Barta bounds for the 2pπ level of NH⁷⁺ at R = 0.8

An electron in ℝ³ has H = −½Δ − 7/r_A − 1/r_B in atomic units, with A and B fixed 0.8 apart. With ξ = (r_A+r_B)/0.8 and η = (r_B−r_A)/0.8, 2pπ is ρe^(iφ)f(ξ)g(η), in cylindrical ρ and φ, where f has no node and g has no node. We enclose its energy E without any integral.

Bounds are rounded outwards (lower ones down, upper ones up). Gaps come from the printed bounds.

The atomic ψ = ρe^(iφ)exp(−(7/2)r_A) has Hψ/ψ = −49/8 − 1/r_B, which has no floor. With both cusps, ρe^(iφ)exp(−(7/2)r_A − (1/2)r_B) has Hψ/ψ = −25/4 − (7/4)cos θ, where AB subtends θ at the electron, so −8 ≤ E ≤ −9/2.

For E = −(25/8)p², 2r_Ar_B(H−E) acts on fg as the sum of
X = −(ξ²−1)∂² − 4ξ∂ + p²(ξ²−1) − 6.4ξ and Y = −(1−η²)∂² + 4η∂ + p²(1−η²) − 4.8η.
X's lowest eigenvalue α and Y's lowest β grow with p and cancel at 2pπ, so α + β ≥ 0 at some p proves E ≥ −(25/8)p². By Barta's inequality they lie within the ranges of Xf/f and Yg/g for positive trial functions.

From below, take p = 1.525, t = (ξ−1)/(ξ+1) in [0,1), and f = (ξ+1)^(0.1) e^(−1.525ξ)h(t). Then Xf/f has the term (3.05×2.1 − 6.4)ξ ≥ 0.005, and the rest is −0.505 − 0.11t − [t(1−t)²h″ + (2 − 7.9t − 0.2t²)h′]/h. Put h = exp(∫v dt) with v = 0.01. That makes the rest
−0.525 − 0.0311t + 0.0022t² − 0.0001t³,
which runs from −0.5250 at t = 0 to −0.5540 at 1. Adding the ξ term's 0.005, α ≥ −0.549.
Put g = exp(∫v dη) with v = 1.22 + 0.16η. Then Yg/g = 2.3256 − 4.8η − 2.3256η² − (1−η²)(1.6484 + 0.3904η + 0.0256η²) + 4η(1.22 + 0.16η)
= 0.6772 − 0.3104η − 0.0628η² + 0.3904η³ + 0.0256η⁴,
whose turning and end values are 0.5600 at η = −1, 0.7700 at −0.47, 0.5548 at 0.56 and 0.7200 at 1. So β ≥ 0.554, α + β ≥ 0.005, and E ≥ −(25/8)(1.525)² ≥ −7.268. Here and below, coefficients are shown rounded, but each step and value uses the exact ones.

From above, take p = 1.513, and f = (ξ+1)^(0.115) e^(−1.513ξ)h(t). Then Xf/f has the term (3.026×2.115 − 6.4)ξ ≤ −0.00001, and the rest is −0.5780 − 0.1282t − [t(1−t)²h″ + (2 − 7.822t − 0.23t²)h′]/h. Put h = exp(∫v dt) with v = 0.016. That makes the rest
−0.6100 − 0.0033t + 0.0042t² − 0.0003t³,
whose turning and end values are −0.6100 at t = 0, −0.6107 at 0.41 and −0.6094 at 1. Adding the ξ term's −0.00001, α ≤ −0.609.
Put g = exp(∫v dη) with v = 1.278 + 0.072η. Then Yg/g = 2.2892 − 4.8η − 2.2892η² − (1−η²)(1.7053 + 0.1840η + 0.0052η²) + 4η(1.278 + 0.072η)
= 0.5839 + 0.1280η − 0.3011η² + 0.1840η³ + 0.0052η⁴,
whose turning and end values are −0.0240 at η = −1, 0.6002 at 0.29, 0.5898 at 0.77 and 0.6000 at 1. So β ≤ 0.601, α + β ≤ −0.008, and E ≤ −(25/8)(1.513)² ≤ −7.153.

At p = 1.525, α's floor −0.549 becomes −0.61 without the coefficient 0.01. At p = 1.525, β's floor 0.554 becomes −4.16 without the coefficient 1.22 and −0.08 without the coefficient 0.16. Without (ξ+1)^(0.1), Xf/f would fall like −0.3ξ and give no bound.

Tuning p and the polynomials in the two exponents, of the listed degrees in t and η, gives these bounds on E. It starts from a fit to the finite-difference results below. The slack is how far the floors lie under α and β at the true p.
degrees | lower | upper | gap/(−E) | slack under α, β | time
0, 0 | −18.8 | −3.1 | 219% | 0.09, 5 | 4 ms
0, 1 | −8.01 | −7.07 | 13% | 0.09, 0.6 | 30 ms
1, 2 | −7.235 | −7.163 | 1.0% | 6×10⁻⁵, 0.05 | 70 ms
1, 3 | −7.190 | −7.177 | 0.18% | 6×10⁻⁵, 0.008 | 70 ms
2, 4 | −7.1816 | −7.1805 | 0.015% | <10⁻⁶, 0.0006 | 80 ms
3, 6 | −7.180913 | −7.180902 | 0.00015% | <10⁻⁶, 3×10⁻⁶ | 0.1 s

Finite differences, uncertified, give E ≈ −7.18091 and α = −β ≈ −0.5897. At degree 2, the best Yg/g touches its floor at −1.00 (weight 0.10) and 0.56 (weight 0.90), the weights being the Lagrange multipliers of the search for the highest floor. As a distribution these have ⟨η⟩ = 0.40 and ⟨η²⟩ = 0.38, against the true 0.44 and 0.32.